The magnetization curve of the spin-(½, 1, 1) Heisenberg bond-alternating diamond chain

Each cell n ∈ ℤ has spins aₙ, bₙ and cₙ of lengths ½, 1 and 1 (ħ = 1), and

H = H₀ − h Sᶻ_total, with H₀ = Σₙ [aₙ·bₙ + aₙ·cₙ + 0.25 (bₙ·aₙ₊₁ + cₙ·aₙ₊₁) + 0.75 bₙ·cₙ].

Bound M, the ground state's Sᶻ per cell, for h ≥ 0.

Bounds on energies, M and h are rounded outwards (lower ones down, upper ones up). Widths come from the printed bounds.

Let e(h) be the ground-state energy per cell. At h = 2.5, the translates of

K = a₁·b₁ + a₁·c₁ + 0.25 b₁·a₂ + 0.25 c₁·a₂ + 0.75 b₁·c₁ − 2 aᶻ₁ − 0.5 aᶻ₂ − 2.5 bᶻ₁ − 2.5 cᶻ₁

add up to H. The lowest sectors of K begin at −2.979 for total Sᶻ = 0 (10 states), −4.674 for 1 (8), −(53 + √497)/16 ≈ −4.706 for 2 (4) and −4.25 for 3 (1). So e(2.5) ≥ −4.706.

Below, L ≤ e comes in the same way from clusters of up to seven spins, with the best added operator that cancels between translates. These are separate certificates, which are not printed, and L(2.5) = −4.67234 improves on the bound from K. A matrix-product state with ⟨H₀⟩ ≤ ε and magnetization m (both rounded safely) gives e ≤ U = ε − hm, rounded up. Reversing all spins shows that M ≥ 0 for h > 0. A ground state at h is a trial state at h′, so (h′ − h)M ≤ U(h) − L(h′), and the best h′ on each side gives the last column. A cluster certificate proves M = 2.5 for h > 3.126.

h | ε | m | U | L | proved M
0 | −1.8006 | 0.5 | −1.8006 | −1.8038 | within ±0.51
0.25 | −1.8006 | 0.5 | −1.9256 | −1.9267 | 0.487 to 0.502
0.5 | −1.8006 | 0.5 | −2.0506 | −2.05154 | 0.4956 to 0.5035
0.75 | −1.8006 | 0.5 | −2.1756 | −2.17647 | 0.49 to 0.99
1 | −0.92198 | 1.5 | −2.42198 | −2.42239 | 0.98 to 1.51
1.25 | −0.92198 | 1.5 | −2.79698 | −2.79738 | 1.4983 to 1.5003
1.5 | −0.92198 | 1.5 | −3.17198 | −3.17236 | 1.4991 to 1.5004
1.75 | −0.92198 | 1.5 | −3.54698 | −3.54736 | 1.4994 to 1.5005
2 | −0.92198 | 1.5 | −3.92198 | −3.92235 | 1.4995 to 1.5008
2.25 | −0.92198 | 1.5 | −4.29698 | −4.29735 | 1.4996 to 1.5015
2.5 | −0.92198 | 1.5 | −4.67198 | −4.67234 | 1.499 to 1.562
2.75 | −0.3584 | 1.7072 | −5.0532 | −5.0623 | 1.52 to 1.97
3 | 0.7902 | 2.1075 | −5.5323 | −5.545 | 1.88 to 2.38
3.25 | 2 | 2.5 | −6.125 | −6.125 | 2.5

The trial energy −1.8006 − 0.5h exceeds L(0) by at most 0.0032 and L(0.75) by at most 0.00087, so 0.5 − 0.0032/h ≤ M ≤ 0.5 + 0.00087/(0.75 − h) in between. For 0.1875 ≤ h ≤ 0.5625, this keeps M within 0.482 to 0.505, where 1/2 is 1/5 of saturation. The trial state at h = 0 has, averaged over n, ⟨aᶻₙ⟩ = −0.224, ⟨bᶻₙ⟩ = 0.362, ⟨cᶻₙ⟩ = 0.362, ⟨aₙ·bₙ⟩ = −0.488, ⟨aₙ·cₙ⟩ = −0.488, ⟨bₙ·aₙ₊₁⟩ = −0.148, ⟨cₙ·aₙ₊₁⟩ = −0.148 and ⟨bₙ·cₙ⟩ = −1.000.

The trial energy −0.92198 − 1.5h exceeds L(1) by at most 0.00041 and L(2.5) by at most 0.00036, so 1.5 − 0.00041/(h − 1) ≤ M ≤ 1.5 + 0.00036/(2.5 − h) in between. For 1.375 ≤ h ≤ 2.125, this keeps M within 1.4989 to 1.5010, where 3/2 is 3/5 of saturation. The trial state at h = 1 has, averaged over n, ⟨aᶻₙ⟩ = −0.351, ⟨bᶻₙ⟩ = 0.926, ⟨cᶻₙ⟩ = 0.926, ⟨aₙ·bₙ⟩ = −0.733, ⟨aₙ·cₙ⟩ = −0.733, ⟨bₙ·aₙ₊₁⟩ = −0.411, ⟨cₙ·aₙ₊₁⟩ = −0.411 and ⟨bₙ·cₙ⟩ = 1.000.

At h = 1.75, the rows 1 and 2.5 give (−2.42239 + 3.54698)/0.75 ≤ M ≤ (−3.54698 + 4.67234)/0.75. That interval depends on the cluster (a run of sites in the order a₁, b₁, c₁, a₂, …) as follows. The row a₁…a₂ beats the −4.706 of K on the same cluster, because K has only simple weights and no other added operator.

best of up to three clusters of each length, by the sum of both L | L(1) | L(2.5) | M(1.75) | width, as a part of saturation | time
a₁…a₂ | −2.471 | −4.6786 | 1.434 to 1.509 | 3.0% | 0.1 s
a₁…b₂ | −2.465 | −4.6784 | 1.442 to 1.509 | 2.7% | 0.3 s
a₁…c₂ | −2.4275 | −4.6775 | 1.492 to 1.508 | 0.64% | 0.7 s
first table (up to 7 spins) | −2.42239 | −4.67234 | 1.4994 to 1.5005 | 0.044% | 3 s

The rounded table can't prove an exactly flat plateau, but it limits how wide one can be. A state of magnetization M has ⟨H₀⟩ ≥ L + hM for every row of the first table. To be a ground state it must lie at or below every trial energy, which is possible only between the fields listed here for chosen values of M.

M | ⟨H₀⟩ ≥ | lowest h | highest h
1/2 | −1.80147 | 0 | (−0.92198 + 1.80147)/(1.5 − 0.5) ≤ 0.88
3/2 | −0.92234 | (−0.92234 + 1.8006)/(1.5 − 0.5) ≥ 0.87 | (−0.3584 + 0.92234)/(1.7072 − 1.5) ≤ 2.73